Lehmann's bounds on two ¹A₁′ levels of two electrons on three charges 3/2 (equilateral triangle, R = 1 bohr)

Two electrons move in the continuum around fixed point charges: X(1), X(2) and X(3) form an equilateral triangle of side R, where R = 1. In atomic units Ĥ = h₁ + h₂ + 1/r₁₂, with h = −∇²/2 − (3/2)/r_X(1) − (3/2)/r_X(2) − (3/2)/r_X(3). Energies omit the Coulomb energy among the centres, 3·(9/4)/1 = 6.75. The point group is D3h, with X(1) at (0.58, 0, 0), X(2) at (−0.29, 0.50, 0) and X(3) at (−0.29, −0.50, 0). In the sector ¹A₁′ (totally symmetric), the levels are E₀ ≤ E₁ ≤ …, with each multiplet counted once. Enclose the lowest few together.

Energy bounds are rounded outwards (lower ones and ρ down, upper ones up), and certified gaps are rounded up. The height above E₀ and its percentage come from the printed bounds.

The states of h below −0.48 are counted by the eigenvalues above 1 of its Birman–Schwinger kernel. Expanding that in 1518 Sturmians, with a bound on the rest, shows that eigenvalue number 31 is at most 0.938, so there are only 30: 7×a₁′ + 6×e′ + 4×a₂″ + 3×e″ + a₂′. Gaussian orbitals |i⟩ approximate those, and 2×e′ + e″ + 2×a₁′ + a₂″ more allow for correlation. Bounds on their residuals prove h ≥ Σ eᵢ|i⟩⟨i| − 0.48(1 − P), where P projects on all 39. These are the main ones used below, with their radius about the centre of charge and their e:

orbital | √⟨r²⟩ | e
1a₁′ | 0.811 | −4.591
1e′ | 1.24 | −2.587
2a₁′ | 2.19 | −1.650
3a₁′ | 2.6 | −1.088
4a₁′ | 4.3 | −0.839
5a₁′ | 4.2 | −0.643
6a₁′ | 5.1 | −0.618

Without repulsion a configuration has its bare energy, the sum of its e. A state with an electron outside P is only known to lie above −4.591 − 0.48 = −5.071, a ceiling on every bound from these orbitals. Bazley's projection restores part of the repulsion: by Cauchy–Schwarz, 1/r₁₂ is at least the operator that is (Q r₁₂ Q)⁻¹ on a set Q of configurations and 0 elsewhere, so that replacement lowers every level.

Alone in Q, a configuration is lifted by 1/⟨r₁₂⟩, which is less than its true ⟨1/r₁₂⟩, while the others stay at their bare energies. The lowest few are:

sector | configuration | bare | ⟨r₁₂⟩ | bare + 1/⟨r₁₂⟩ | ⟨1/r₁₂⟩
¹A₁′ | (1a₁′)² | −4.591 − 4.591 = −9.182 | 1.047 | −8.23 | 1.24
¹A₁′ | 1a₁′ 2a₁′ | −4.591 − 1.650 = −6.241 | 2.150 | −5.78 | 0.640
¹A₁′ | 1a₁′ 3a₁′ | −4.591 − 1.088 = −5.679 | 2.531 | −5.28 | 0.479
¹A₁′ | 1a₁′ 4a₁′ | −4.591 − 0.839 = −5.430 | 4.083 | −5.19 | 0.338
¹A₁′ | 1a₁′ 5a₁′ | −4.591 − 0.643 = −5.234 | 3.994 | −4.98 | 0.289
¹A₁′ | 1a₁′ 6a₁′ | −4.591 − 0.618 = −5.209 | 4.837 | −5.00 | 0.272
¹A₁′ | (1e′)² | −2.587 − 2.587 = −5.174 | 1.537 | −4.52 | 0.944

That projection supplies a ρ ≤ Eₙ. Take the lowest n Ritz functions ψ of K correlated Gaussians, with upper bounds λ and residuals r = (Ĥ − λ)ψ. If their matrix of (Ĥ − x)(Ĥ − ρ) has k negative eigenvalues, then at least k levels lie between x and ρ, so Eₙ₋ₖ > x. That is Lehmann's bound. Even with half its kinetic energy, h is certified to stay above −6.1. So with T the electrons' kinetic energy and any s > 0, Ĥ + c ≥ (T + s)/2 for c = 12.2 + s/2. Dividing the product by Ĥ + c gives a weighted bound, in which (ρ + c)μ takes the place of ‖r‖² when x is near λ, for a certified μ ≥ 2⟨r|(T + s)⁻¹|r⟩. For comparison, "one by one" estimates the gap from applying that to single functions from the top down, each taking as its ρ the better of the result for the level above and Bazley's bound on it.

¹A₁′ has 9·10/2 (a₁′⊗a₁′) + 8·9/2 (e′⊗e′) + 5·6/2 (a₂″⊗a₂″) + 4·5/2 (e″⊗e″) + 1·2/2 (a₂′⊗a₂′) = 107 configurations. With Q made from the lowest orbitals:

orbitals | size of Q | E₀ ≥ | E₁ ≥ | E₂ ≥
1 | 1 | −8.227 | −6.241 | −5.679
3 | 2 | −8.196 | −6.241 | −5.679
4 | 3 | −8.191 | −6.241 | −5.679
5 | 5 | −8.169 | −5.749 | −5.679
9 | 10 | −8.162 | −5.743 | −5.679
13 | 16 | −8.160 | −5.743 | −5.430
18 | 30 | −8.154 | −5.729 | −5.281
30 | 66 | −8.149 | −5.724 | −5.274
36 | 85 | −8.126 | −5.716 | −5.274
39 | 107 | −8.082 | −5.687 | −5.267

Take n = 2, ρ = −5.267, s = 2 and c = 13.2. In brackets is each Ritz value's gap to its weighted lower bound, with both rounded outwards:

K | λ₀ | λ₁ | seconds
8 | −8.015 (0.087) | −5.656 (0.458) | 0.9
16 | −8.026 (0.014) | −5.664 (0.110) | 2.2
32 | −8.0279 (0.0020) | −5.666 (0.016) | 5.6
64 | −8.02819 (0.00018) | −5.6665 (0.0013) | 12
128 | −8.028216 (0.000018) | −5.66660 (0.00014) | 46
256 | −8.0282183 (0.0000019) | −5.666610 (0.000018) | 190

At K = 256, the certified gaps compare with the estimates from the matrix's diagonal alone:

level | ‖r‖²/(ρ − λ) | unweighted gap | μ(ρ + c)/(ρ − λ) | weighted gap | one by one
E₀ | 0.0422/2.7612183 ≈ 0.015 | 0.016 | 5.93×10⁻⁷·7.933/2.7612183 ≈ 1.7×10⁻⁶ | 0.0000019 | 1.9×10⁻⁶
E₁ | 0.0456/0.399610 ≈ 0.11 | 0.12 | 8.72×10⁻⁷·7.933/0.399610 ≈ 1.7×10⁻⁵ | 0.000018 | 1.7×10⁻⁵

level | leading configurations (uncertified) | best enclosure | height above E₀
E₀ | (1a₁′)² 98% | [−8.0282202, −8.0282183] | —
E₁ | 1a₁′ 2a₁′ 91%, 1a₁′ 4a₁′ 6% | [−5.666628, −5.666610] | [2.3615903, 2.3616102] (±0.00042%)